Weighted cluster bounds for the Hubbard model on the diamond lattice at n = 1

Spin-½ electrons move on an infinite three-dimensional lattice with sites A and B in each cell. Each cell's bonds, with the far end's cell offset in brackets, are A–B, B–A(1,0,0), B–A(0,1,0), B–A(0,0,1). Each site has four bonds.

  H = −Σ_bonds t T_ij + Σ_sites (U/2) q_i²,

with T_ij = Σ_σ (c†_iσ c_jσ + h.c.) and q_i = n_i − 1. Here t = 1 and U = 12. There is n = 1 electron per site, and e is the ground-state energy per site. How well do clusters of 2 to 8 sites, and stars, bound e from below?

Bounds are rounded outwards (lower ones down, upper ones up), and levels are rounded down unless marked “about”; a tiny safety margin can shift even round values. Unless stated otherwise, gaps and percentages come from the printed numbers.

Single bonds. Sharing each site's terms equally among its bonds writes H as a sum of two-site operators h.
  4 per cell: h = −T_12 + 1.5(q_1² + q_2²). Its covalent and even ionic singlets form [[0, −2], [−2, 3]]. With N = 0 to 4 electrons the lowest levels are 3, 0.5, −1, 0.5 and 3.
The minima add, so e ≥ 4 × (−1)/2 = −2.0000.

Stars. Give each site its own terms and half of each of its bonds. Its neighbours then enter through a single orbital 2, with hopping ½√(Σt²).
  Σt² = 4 × 1², so h = −T_12 + 6 q_1², with lowest levels 6, 3 − √10 ≥ −0.1623, 3 − √13 ≥ −0.6056, 3 − √10 ≥ −0.1623 and 6 for N = 0 to 4.
So e ≥ 2 × (−0.6056)/2 = −0.6056.

Upper bounds come from trial states. Uncorrelated sites, filled at random so as to minimize just the on-site terms, have energy 0. A Hartree–Fock state (local spins up to 0.47, hardly any net spin) gives e ≤ −0.3262. Separate rods holding 3/4 of the bonds, in matrix-product states of bond dimension 50, give e ≤ −0.2826. A gap is the distance from a lower bound to −0.3262, relative to the energy 0.3262 gained over the uncorrelated sites.

Anderson's clusters. Averaging a ground state over the lattice's symmetries keeps its energy and gives equivalent terms equal means. All sites are equivalent. So if a cluster operator h has the same total coefficient, for each type of term, as one cell of H, then 2e = ⟨h⟩, which is at least the lowest level λ of h over all sectors of particle number and Sᶻ. Particle–hole symmetry makes a chemical potential unnecessary. A cluster's means refer to the lowest state of h, or to a mixture if there are several. The table gives the lower bound on e when each total is shared equally, and when the shares are optimized. Sites are named by position, so B100 is site B of cell (1,0,0).
row | sites | shape | bonds | largest sector | equal weights | optimized | gap | seconds
(a) | A000 B000 A001 | path | 2 | 9 | −1.2361 | −1.0704 | 228% | <0.1
(b) | A000 B000 A001 A010 | star | 3 | 36 | −1.0001 | −0.7390 | 127% | <0.1
(c) | A000 B000 A001 A010 A100 | star | 4 | 100 | −0.8842 | −0.5662 | 74% | <0.1
(d) | B000 A001 B001 A010 B010 A011 | 6-ring | 6 | 400 | −0.8829 | −0.8829 | 171% | 0.1
(e) | A000 B000 A001 B001 A010 A100 | tree | 5 | 400 | −0.9294 | −0.5554 | 70% | 0.3
(f) | A001 B001 B010 A011 B100 A101 A110 | 6-ring, one dangling site | 7 | 1225 | −0.8371 | −0.6950 | 113% | 1
(g) | A001 B001 A002 B010 A011 B011 A101 | tree | 6 | 1225 | −0.8811 | −0.5384 | 65% | 1
(h) | B000 A001 B001 A010 B010 B100 A101 A110 | 8-ring | 8 | 4900 | −0.8522 | −0.8522 | 161% | 1
(i) | A011 B011 A012 A021 B101 B110 A111 B111 | tree | 7 | 4900 | −0.8395 | −0.5046 | 55% | 3
With equal weights (e), (h) and (i) each lose to some smaller cluster. Optimized, (b) with 4 sites beats every equal-weight row. At equal size, optimized (e) beats (d), (g) beats (f) and (i) beats (h) despite having fewer bonds.

Number the sites as listed, from 1. Row (a) has bonds 12 23. Its optimized weights round to
  h = −4(T_12 + T_23)/2 + 1.86(q_1² + q_3²)/2 + 10.14 q_2².
With 0, 1, 2, … electrons the lowest levels are about 12.00, 1.06, −1.53, −2.141, −1.53, 1.06, 12.00. The proved minimum gives e ≥ −2.1408/2 = −1.0704.

Row (c) has bonds 12 23 24 25. Its optimized weights round to
  h = −4(T_12 + T_23 + T_24 + T_25)/4 + 1.74(q_1² + q_3² + q_4² + q_5²)/4 + 10.26 q_2².
The levels are about 12.00, 1.35, −0.06, −0.43, −0.80, −1.132, −0.80, −0.43, −0.06, 1.35, 12.00. The proved minimum gives e ≥ −1.1324/2 = −0.5662.

Row (e) has bonds 12 23 25 26 34. Its optimized weights round to
  h = −2.82(T_12 + T_25 + T_26)/3 − 1.08 T_23 − 0.1 T_34 + 1.07(q_1² + q_5² + q_6²)/3 + 9.87 q_2² + 1.08 q_3² − 0.02 q_4².
The levels are about 12.00, 1.74, 0.08, −0.52, −0.82, −1.112, −1.111, −1.112, −0.82, −0.52, 0.08, 1.74, 12.00. The proved minimum gives e ≥ −1.1121/2 ≥ −0.5561. A separate certificate, not shown, has less rounded coefficients, and its own minimum over all particle numbers gives −0.5554.

Row (i) has bonds 12 23 24 27 57 67 78. In its certificate, h is the sum over rows of the coefficient times the average of the operators.
operators | equal share | mean at equal shares (uncertified) | optimized coefficient, rounded
T_ij, total −4:
  T_12, T_23, T_24, T_57, T_67, T_78 | 6/7 | 0.76 | −2.87
  T_27 | 1/7 | 0.55 | −1.13
q_i², total 12:
  q_1², q_3², q_4², q_5², q_6², q_8² | 3/4 | 0.07 | 1
  q_2², q_7² | 1/4 | 0.21 | 11
The levels are about 12.00, 5.27, 0.30, −0.09, −0.48, −0.61, −0.75, −0.87, −1.009, −0.87, −0.75, −0.61, −0.48, −0.09, 0.30, 5.27, 12.00. The proved minimum gives e ≥ −1.0091/2 ≥ −0.5046. Equal weights let ⟨T_12⟩ exceed ⟨T_27⟩ by 0.21, and the optimum brings both to about 0.52.

Reweighting (i) gains 0.3349, or 65% of its gap at equal weights. By the unrounded bounds of separate runs, reweighting only q_i² gives 80% of that gain and only T_ij gives 2%.

The gap 0.1784 of (i) splits among the terms of H by the difference of their uncertified means:
term | coefficient per site | mean in the bound | in the best trial state | part of the gap
T_ij | −2 | 0.520 | 0.320 | 0.400
q_i² | 6 | 0.089 | 0.052 | −0.222

Result: −0.5046 ≤ e ≤ −0.3262, a gap of 55%. The lower bound comes from row (i), as worked above.